Certifying the spin gap of a nine-site piece of the square lattice in the attractive Hubbard model

The sites, with one orbital each, lie on a square grid:

 1   2
 3   4   5   6
     7   8   9

The 11 nearest-neighbour bonds are 1–2, 3–4–5–6, 7–8–9, 1–3, 2–4, 4–7, 5–8 and 6–9. The Hamiltonian is H = −Σ tᵢⱼhᵢⱼ + U Σ nᵢ↑nᵢ↓, where hᵢⱼ = Σσ (c†ᵢσ cⱼσ + h.c.) hops along a bond. The hopping tᵢⱼ is 0.5 on 8–9, and 1 on the other bonds, with U = −4.

For eight electrons in this finite lattice model, E(S) is the lowest energy with total spin S. Which spin lies lowest, and by how much?

Bounds are rounded outwards (lower ones down, upper ones up). Gaps and percentages come from the rounded numbers.

The one-electron levels are ±2.557, ±1.690, ±0.908, ±0.180 and 0, so eight free electrons close a shell below a gap of 0.180. Site by site, the frontier orbitals are (0.38, 0.03, 0.03, −0.38, −0.46, −0.14, 0.32, 0.44, 0.43) at −0.180 and (0, 0.71, −0.71, 0, 0, 0, 0, 0, 0) at 0. Lieb's theorem for attraction gives a singlet ground state, but not the size of the gap. The table has the first four of the five possible spins.

S | multiplets | free electrons | E(S) ≤ (Lanczos vector)
0 | 5,292 | −10.67 | −21.142
1 | 7,560 | −10.49 | −18.991
2 | 2,700 | −9.40 | −15.790
3 | 315 | −6.80 | −10.207

The trial states suggest Δ = E(1) − E(0) ≈ 2.151, but a positive lower bound on Δ needs a lower bound on E(1) above −21.142. We minimize ⟨H⟩ over moments for which ⟨A†B⟩ is a positive semidefinite matrix, and verify the dual solution in interval arithmetic. The sector enters as ⟨A†Z⟩ = 0 for Z = Σnᵢ − 8 and the total Sᶻ − S and S⁺, which annihilate a multiplet's top state. Moments are averaged over the symmetry (2↔3). Rung 0 draws A and B from 1, cᵢσ, nᵢ, nᵢ↑nᵢ↓, cᵢ↑cᵢ↓ and the spins Sᵢ, and each later rung adds a family, all together with adjoints, spin-rotated images and i ↔ j.

rung | added | moments | seconds | E(0) ≥ | E(1) ≥ | Δ ≥ | Δ ≤
0 | – | 218 and 398 | 0.1 | −26.671 | −22.490 | −1.348 | 7.680
1 | nᵢ↓cᵢ↑ on the 9 sites | 304 and 570 | 0.2 | −22.052 | −20.198 | 0.944 | 3.061
2 | c†ⱼ↓cᵢ↑cᵢ↓ on the 11 bonds | 656 and 1272 | 1.0 | −21.956 | −19.974 | 1.168 | 2.965
3 | nᵢcⱼ↑ on the 11 bonds | 1226 and 2382 | 5.0 | −21.430 | −19.505 | 1.637 | 2.439
4 | c†ᵢσ cⱼσ′ and cᵢσ cⱼσ′ on the 11 bonds | 1538 and 3274 | 13 | −21.423 | −19.496 | 1.646 | 2.432

Rung 1 is the first to prove Δ > 0, and the last bracket is 37% as wide as the expected gap. For the other spins, rung 0 without the condition on S⁺ gives E(S) ≥ −17.402 for all S ≥ 2. So the ground state is a singlet, and these bounds put every other spin at least 1.646 higher. The differences of each rung's two lower bounds, 1.854, 1.982, 1.925 and 1.927 from rung 1 on, are only estimates. At rung 2, a rotation-invariant mixture with only ⟨S²⟩ ≥ 2 has 656 moments and gives E(1) ≥ −21.956, a loss of 1.982. Keeping Sᶻ = 1 but dropping the condition on S⁺ gives −19.974, with no loss at these digits.

Some uncertified moments at rung 4, beside the symmetry-averaged trial states', are:

moment | S = 0, optimum | S = 0, trial | S = 1, optimum | S = 1, trial
⟨Sᶻ₁⟩ | 0.000 | 0.000 | 0.116 | 0.097
⟨Sᶻ₂⟩ | 0.000 | 0.000 | 0.113 | 0.037
⟨Sᶻ₄⟩ | 0.000 | 0.000 | 0.118 | 0.149
⟨Sᶻ₅⟩ | 0.000 | 0.000 | 0.129 | 0.190
⟨Sᶻ₆⟩ | 0.000 | 0.000 | 0.093 | 0.093
⟨Sᶻ₇⟩ | 0.000 | 0.000 | 0.107 | 0.136
⟨Sᶻ₈⟩ | 0.000 | 0.000 | 0.124 | 0.162
⟨Sᶻ₉⟩ | 0.000 | 0.000 | 0.087 | 0.100
⟨h₁₂⟩ | 0.893 | 0.880 | 0.965 | 0.906
⟨h₂₄⟩ | 0.712 | 0.685 | 0.753 | 0.722
⟨h₄₅⟩ | 0.768 | 0.725 | 0.734 | 0.641
⟨h₄₇⟩ | 0.723 | 0.677 | 0.830 | 0.871
⟨h₅₆⟩ | 0.896 | 0.831 | 0.918 | 0.854
⟨h₅₈⟩ | 0.633 | 0.604 | 0.827 | 0.935
⟨h₆₉⟩ | 1.089 | 1.122 | 1.106 | 1.258
⟨h₇₈⟩ | 1.046 | 1.052 | 0.994 | 1.004
electrons per orbital at −0.908 | 1.642 | 1.601 | 1.622 | 1.783
electrons per orbital at −0.180 | 1.085 | 1.081 | 1.004 | 1.021
electrons per orbital at 0.000 | 0.537 | 0.410 | 0.674 | 0.101
electrons per orbital at 0.180 | 0.572 | 0.692 | 0.622 | 0.974

For other values of U the first rungs give these lower bounds on Δ.

U | E(0) ≤ | E(1) ≤ | difference | rung 1 | rung 2 | rung 3
−8 | −35.106 | −29.758 | 5.348 | 3.568 | 3.933 | 4.625
−2 | −15.214 | −14.261 | 0.953 | 0.340 | 0.451 | 0.675
1 | −9.016 | −9.003 | 0.013 | −0.184 | −0.159 | −0.102
2 | −7.833 | −7.794 | 0.039 | −0.535 | −0.480 | −0.349
4 | −6.193 | −6.113 | 0.080 | −1.113 | −1.029 | −0.762
8 | −4.587 | −4.516 | 0.071 | −1.641 | −1.556 | −1.008
16 | −3.497 | −3.469 | 0.028 | −1.903 | −1.841 | −0.877